Stability against breakup of charges (+3, +1, −1, −1, −2) of masses (1, 1, 1, 1, 1) in a plane

Five point charges move in a continuous plane, with H = Σ pᵢ²/2mᵢ + Σᵢ<ⱼ qᵢqⱼ/rᵢⱼ and ħ = 1. Particles 1 to 5 have charges +3, +1, −1, −1, −2 and masses 1, 1, 1, 1, 1. E is the bottom of the spectrum, at zero total momentum, with identical particles symmetric in space. Labels such as 13 name groups of particles. Is there a bound state, and by how much?

All bounds are rounded outwards (lower ones down, upper ones up), with T and the required −V rounded up. Percentages come from the printed numbers and, except the first trial function's, are rounded down.

By the HVZ theorem the continuum starts at the lowest breakup into two fragments. A trial energy proves binding only against lower bounds on those. A fragment with no attraction counts as 0, and a pair with attraction −g/r and ν = 1/mᵢ + 1/mⱼ has −2g²/ν. Triples are bounded below by a verified local energy (Barta) or by their pairs, and quadruples by a splitting into triples. Upper bounds come from Gaussians or from their own breakups. Rounded outwards:
13, 14: g = 3, ν = 2, energy −9
15: g = 6, ν = 2, energy −36
23, 24: g = 1, ν = 2, energy −1
25: g = 2, ν = 2, energy −4
123, 124: [−9.014, −9.000], not shown to be below its pair 13
125: [−36.056, −36.000], not shown to be below its pair 15
134: [−15.179, −15.137], at least 68% below its pair 13
135, 145: [−38.027, −37.851], at least 5.1% below its pair 15
234: [−1.130, −1.121], at least 12% below its pair 23
235, 245: [−4.007, −4.000], not shown to be below its pair 25
1234: [−15.245, −15.137]
1235, 1245: [−38.496, −37.857]
1345: [−38.965, −38.145]
2345: [−4.007, −4.000]

The breakups, up to symmetry, are:
fragments | their charges | energy
135 + 24 | 0, 0 | [−39.027, −38.851]
1345 + 2 | −1, +1 | [−38.965, −38.145]
1235 + 4 | +1, −1 | [−38.496, −37.857]
234 + 15 | −1, +1 | [−37.130, −37.121]
125 + 34 | +2, −2 | [−36.056, −36.000]
134 + 25 | +1, −1 | [−19.179, −19.137]
1234 + 5 | +2, −2 | [−15.245, −15.137]
235 + 14 | −2, +2 | [−13.007, −13.000]
123 + 45 | +3, −3 | [−9.014, −9.000]
2345 + 1 | −3, +3 | [−4.007, −4.000]
345 + 12 | −4, +4 | 0
The threshold is in [−39.027, −38.851].

A first trial function is exp(−Σ aᵢⱼrᵢⱼ²), with a₁₃ = a₁₄ = 0.20, a₁₅ = 14, a₂₃ = a₂₄ = 0.16, a₂₅ = 0.039 and the rest zero. Its kinetic energy is Σaν ≈ (2 × 0.20 × 2 + 14 × 2 + 2 × 0.16 × 2 + 0.039 × 2) ≈ 29.5. Each ⟨1/r⟩ is √(2π/Ω), where Ω is the pair's resistance in a network of conductances aᵢⱼ: Ω₁₂ = 4.615, Ω₁₃ = Ω₁₄ = 3.689, Ω₁₅ = 0.07127, Ω₂₃ = Ω₂₄ = 4.202, Ω₂₅ = 4.661, Ω₃₄ = 5.556, Ω₃₅ = Ω₄₅ = 3.749. The potential energy is 3 × 1.167 − 6 × 1.305 − 6 × 9.389 − 2 × 1.223 − 2 × 1.161 + 1.063 + 4 × 1.295 ≈ −59.2. The total, about −29.7, is 24% short of −39.027.

Sums of such Gaussians, symmetrized and with every aᵢⱼ locally optimized as a random search adds terms, under a growing cap on their widths, give in ball arithmetic the upper bounds U. Margins are relative, and rounded down.
Gaussians | U | margin below −39.027 | below −38.851 (no proof) | seconds
1 | −30.1 | −22.9% | −22.6% | 0.06
4 | −37.9 | −2.89% | −2.45% | 0.2
12 | −38.8 | −0.582% | −0.132% | 0.7
35 | −39.230 | 0.520% | 0.975% | 1.7
100 | −39.319 | 0.748% | 1.20% | 5.8
300 | −39.336 | 0.791% | 1.24% | 36

U first passes −39.027 with 35 Gaussians. The system is bound, by at least 0.309. A separate splitting of H into triples gives E ≥ −41.86, so the binding energy is at most 3.01.

In the last trial state (⟨1/r⟩ is rounded so as to raise the energy, and ⟨r⟩ is uncertified):
pairs | qᵢqⱼ | ⟨1/r⟩ | ⟨r⟩ | ⟨r⟩ of the pair alone
12 | +3 | 1.3564 | 1.16 | –
13, 14 | −3 | 2.8160 | 0.803 | 0.333
15 | −6 | 11.721 | 0.173 | 0.167
23, 24 | −1 | 1.7883 | 1.07 | 1.00
25 | −2 | 1.4473 | 1.16 | 0.500
34 | +1 | 1.4141 | 1.15 | –
35, 45 | +2 | 2.3852 | 0.817 | –
Its potential energy is thus V ≤ −78.669, and its kinetic energy is found to be T ≤ 18.552/m₁ + 0.66271/m₂ + 1.3237/m₃ + 1.3237/m₄ + 17.475/m₅. For other masses the same state, best dilated, gives E ≤ −V²/(4T). That proves binding if it's below each breakup whose fragments don't have opposite charges, since a 1/r tail binds any that do. For a fragment of three or more, lighter particles keep the lower bound, and ones f times as heavy at worst multiply it by f. For example:
change | T | E ≤ | those breakups ≥ | verdict
m₁ × 0.8 | 43.976 | −35.18 | −39.03 (135 + 24) | undecided
m₁ × 1.25 | 35.627 | −43.42 | −48.54 (135 + 24) | undecided
m₂ × 0.8 | 39.503 | −39.16 | −38.92 (135 + 24) | bound
m₂ × 1.25 | 39.205 | −39.46 | −39.14 (135 + 24) | bound
m₃ × 0.8 | 39.669 | −39.00 | −39.03 (135 + 24) | undecided
m₃ × 1.25 | 39.073 | −39.59 | −48.54 (135 + 24) | undecided
m₅ × 0.8 | 43.706 | −35.40 | −39.03 (135 + 24) | undecided
m₅ × 1.25 | 35.843 | −43.16 | −48.54 (135 + 24) | undecided
m₃ and m₄ × 0.8 | 39.999 | −38.68 | −38.92 (135 + 24) | undecided
m₃ and m₄ × 1.25 | 38.808 | −39.86 | −48.65 (135 + 24) | undecided
At the original masses it's enough that −V ≥ 78.365 > √(4 × 39.338 × 39.027). The repulsions add up to at most 15.03 and can only raise thresholds, so they could all be 2.0% stronger.